Order of two Bloch levels at M in a hexagonal lattice with space group P321

A particle in the infinite continuum has H = −∇² + V, with

V = −0.5 C₁ − 0.3 C₂ + 0.3 C₃
C₁ = cos x + cos y + cos(x − y)
C₂ = cos(x + z) + cos(y − z) + cos(x − y − z)
C₃ = sin(2x − y) − sin(x − 2y) − sin(x + y)

The coordinates are the phases bᵢ·r of the cell's reciprocal basis, so ∇² = ∂x² + ∂x∂y + ∂y² + 1.5∂z², with energies in units of ħ²b₁²/2m. Reciprocal vectors G = (h, j, l) have integer entries, and |G|² = h² + hj + j² + 1.5l².

At Bloch vector k = (1/2, 0, 0), sector A is odd under (x, y, z) → (−x, −x + y, −z). Sector B is even under (−x, −x + y, −z). Bound their lowest levels, E_A and E_B, and Δ = E_B − E_A.

Bounds are rounded outwards (lower ones down, upper ones up), and each term in a sum's upper bound is rounded up. Percentages, and bounds on Δ for this V, come from the printed numbers.

Term by term V ≥ −(0.5×3 + 0.3×3 + 0.3×3) = −3.3, and subdividing the cell proves V ≥ v = −2.41.

Sector A has symmetrized waves of kinetic energy 0.25, 1.75, 1.75, …, of which ten are needed.

function | kinetic energy t | mean square
f₁ = sin(x/2) | 0.25 | 1/2
f₂ = cos(3x/2 − y) − cos(x/2 + y) | 1.75 | 1
f₃ = sin(3x/2 − y) + sin(x/2 + y) | 1.75 | 1
f₄ = sin(x/2 + z) | 1.75 | 1/2
f₅ = sin(3x/2) | 2.25 | 1/2
f₆ = cos(x/2 − y) sin z | 2.25 | 1/4
f₇ = sin(3x/2 − y − z) + sin(x/2 + y − z) | 3.25 | 1
f₈ = cos(3x/2 − 2y) − cos(x/2 − 2y) | 3.25 | 1
f₉ = sin(3x/2 + z) | 3.75 | 1/2
f₁₀ = cos(5x/2 − y) − cos(3x/2 + y) | 4.75 | 1

C₁f₁ = −(1/2) f₁ + (1/2) f₃ + (1/2) f₅
C₂f₁ = −(1/2) f₄ + f₆ + (1/2) f₇ + (1/2) f₉
C₃f₁ = (1/2) f₂ + (1/2) f₈ − (1/2) f₁₀
Vf₁ = 0.25 f₁ + 0.15 f₂ − 0.25 f₃ + 0.15 f₄ − 0.25 f₅ − 0.3 f₆ − 0.15 f₇ + 0.15 f₈ − 0.15 f₉ − 0.15 f₁₀

So f₁ has energy θ = 0.25 + 0.25 = 0.5, and squared couplings (after normalization) w₂ = 0.15²×2 = 0.045, w₃ = 0.25²×2 = 0.125, w₄ = 0.15² = 0.0225, w₅ = 0.25² = 0.0625, w₆ = 0.3²/2 = 0.045, w₇ = 0.15²×2 = 0.045, w₈ = 0.15²×2 = 0.045, w₉ = 0.15² = 0.0225 and w₁₀ = 0.15²×2 = 0.045. W = V − v is nonnegative with mean 2.66 in f₁, so Cauchy–Schwarz gives W ≥ |Wf₁⟩⟨Wf₁|/⟨f₁, Wf₁⟩ (Aronszajn). This rank-one term lifts the lowest level of −∇² + v from −2.16 to at least E, for any E between that and the next level, −0.66, at which Σ w/(t + v − E) ≤ 2.66²/(E + 2.16) − 2.66. At E = −0.76 the left side is 0.1925/0.1 + 0.1075/0.6 + 0.09/1.6 + 0.0225/2.1 + 0.045/3.1 ≤ 1.925 + 0.180 + 0.057 + 0.011 + 0.015 = 2.188 and the right is at least 2.394, so E_A ≥ −0.76. V averages 0 in f₃, so f₁ + u f₃ has energy (0.5 − u + 3.5 u²)/(1 + 2 u²), and u = 0.19 gives E_A ≤ 0.41.

Sector B starts at t = 0.25, 0.75, 0.75, …, of which eleven are needed.

function | t | mean square
g₁ = cos(x/2) | 0.25 | 1/2
g₂ = cos(x/2 − y) | 0.75 | 1/2
g₃ = cos(3x/2 − y) + cos(x/2 + y) | 1.75 | 1
g₄ = sin(3x/2 − y) − sin(x/2 + y) | 1.75 | 1
g₅ = cos(x/2 + z) | 1.75 | 1/2
g₆ = cos(3x/2) | 2.25 | 1/2
g₇ = cos(x/2 − y) cos z | 2.25 | 1/4
g₈ = cos(3x/2 − y − z) + cos(x/2 + y − z) | 3.25 | 1
g₉ = sin(3x/2 − 2y) + sin(x/2 − 2y) | 3.25 | 1
g₁₀ = cos(3x/2 + z) | 3.75 | 1/2
g₁₁ = sin(5x/2 − y) − sin(3x/2 + y) | 4.75 | 1

C₁g₁ = (1/2) g₁ + g₂ + (1/2) g₃ + (1/2) g₆
C₂g₁ = (1/2) g₅ + g₇ + (1/2) g₈ + (1/2) g₁₀
C₃g₁ = (1/2) g₄ − (1/2) g₉ + (1/2) g₁₁
Vg₁ = −0.25 g₁ − 0.5 g₂ − 0.25 g₃ + 0.15 g₄ − 0.15 g₅ − 0.25 g₆ − 0.3 g₇ − 0.15 g₈ − 0.15 g₉ − 0.15 g₁₀ + 0.15 g₁₁

Here θ = 0.25 − 0.25 = 0, and w₂ = 0.5² = 0.25, w₃ = 0.25²×2 = 0.125, w₄ = 0.15²×2 = 0.045, w₅ = 0.15² = 0.0225, w₆ = 0.25² = 0.0625, w₇ = 0.3²/2 = 0.045, w₈ = 0.15²×2 = 0.045, w₉ = 0.15²×2 = 0.045, w₁₀ = 0.15² = 0.0225 and w₁₁ = 0.15²×2 = 0.045. Now W has mean 2.16, and E = −1.7 lies between −2.16 and −1.66. The sum is 0.25/0.04 + 0.1925/1.04 + 0.1075/1.54 + 0.09/2.54 + 0.0225/3.04 + 0.045/4.04 ≤ 6.250 + 0.186 + 0.070 + 0.036 + 0.008 + 0.012 = 6.562, against 2.16²/0.46 − 2.16 ≥ 7.982, so E_B ≥ −1.7. V averages 0 in g₂, so g₁ + u g₂ has energy (−u + 0.75 u²)/(1 + u²), and u = 0.5 gives E_B ≤ −0.25.

So far −2.11 ≤ Δ ≤ 0.51, which leaves the order open. Now let P project on a sector's n functions of least kinetic energy, listed above or not. Ritz's upper bound ignores the rest. Schur's lower bound keeps the couplings to them, but lowers V to −2.41 among them. Aronszajn's lowers W = V + 2.41 ≥ 0 to WP(PWP)⁻¹PW, and also bounds the second level, which Temple's inequality needs.

sector | n | Ritz (upper) | Schur | Aronszajn | Temple | (upper − best lower)/splitting | time
A | 1 | 0.50 | −0.84 | −0.76 | no bound | 165% | 3 ms
A | 5 | 0.36 | −0.40 | −0.32 | no bound | 89% | 3 ms
A | 14 | 0.255 | 0.197 | 0.203 | 0.092 | 6.8% | 5 ms
A | 31 | 0.2329 | 0.2282 | 0.2284 | 0.2037 | 0.59% | 7 ms
A | 71 | 0.22978 | 0.22965 | 0.22966 | 0.22835 | 0.016% | 16 ms
A | 162 | 0.22968258 | 0.22968190 | 0.22968190 | 0.22966754 | 8.9×10⁻⁵% | 52 ms
B | 1 | 0.00 | −1.83 | −1.70 | no bound | 222% | 3 ms
B | 3 | −0.25 | −1.11 | −0.96 | no bound | 93% | 4 ms
B | 7 | −0.39 | −0.83 | −0.71 | −2.54 | 42% | 4 ms
B | 16 | −0.503 | −0.561 | −0.554 | −0.675 | 6.7% | 5 ms
B | 41 | −0.5338 | −0.5362 | −0.5360 | −0.5497 | 0.29% | 7 ms
B | 92 | −0.535574 | −0.535603 | −0.535603 | −0.535958 | 0.0038% | 15 ms
B | 207 | −0.53559900 | −0.53559913 | −0.53559913 | −0.53560168 | 1.7×10⁻⁵% | 67 ms

Hence −0.76528171 ≤ Δ ≤ −0.76528090, and B is lower. Among all the levels at this k (uncertified), E_A is band 2 and E_B is band 1.

First-order perturbation theory gives Δ = −0.5. Second order gives 0.5 − 0.1925/1.5 − 0.1075/2 − 0.09/3 − 0.0225/3.5 − 0.045/4.5 ≈ 0.2715 for A, which is provably too high, by about 5.5% of |Δ|. For B it gives 0 − 0.25/0.5 − 0.1925/1.5 − 0.1075/2 − 0.09/3 − 0.0225/3.5 − 0.045/4.5 ≈ −0.7285, which is provably too low, by about 25% of |Δ|.

With λV in place of V, the two unrounded second-order sums predict Δ ≈ −0.5 λ − 0.5 λ².

λ | predicted | certified Δ
−1 | 0 | [0.151, 0.152]
0.25 | −0.156 | [−0.154, −0.153]
0.5 | −0.375 | [−0.346, −0.345]
1 | −1.00 | [−0.766, −0.765]
2 | −3.00 | [−1.49, −1.48]
4 | −10.0 | [−2.44, −2.43]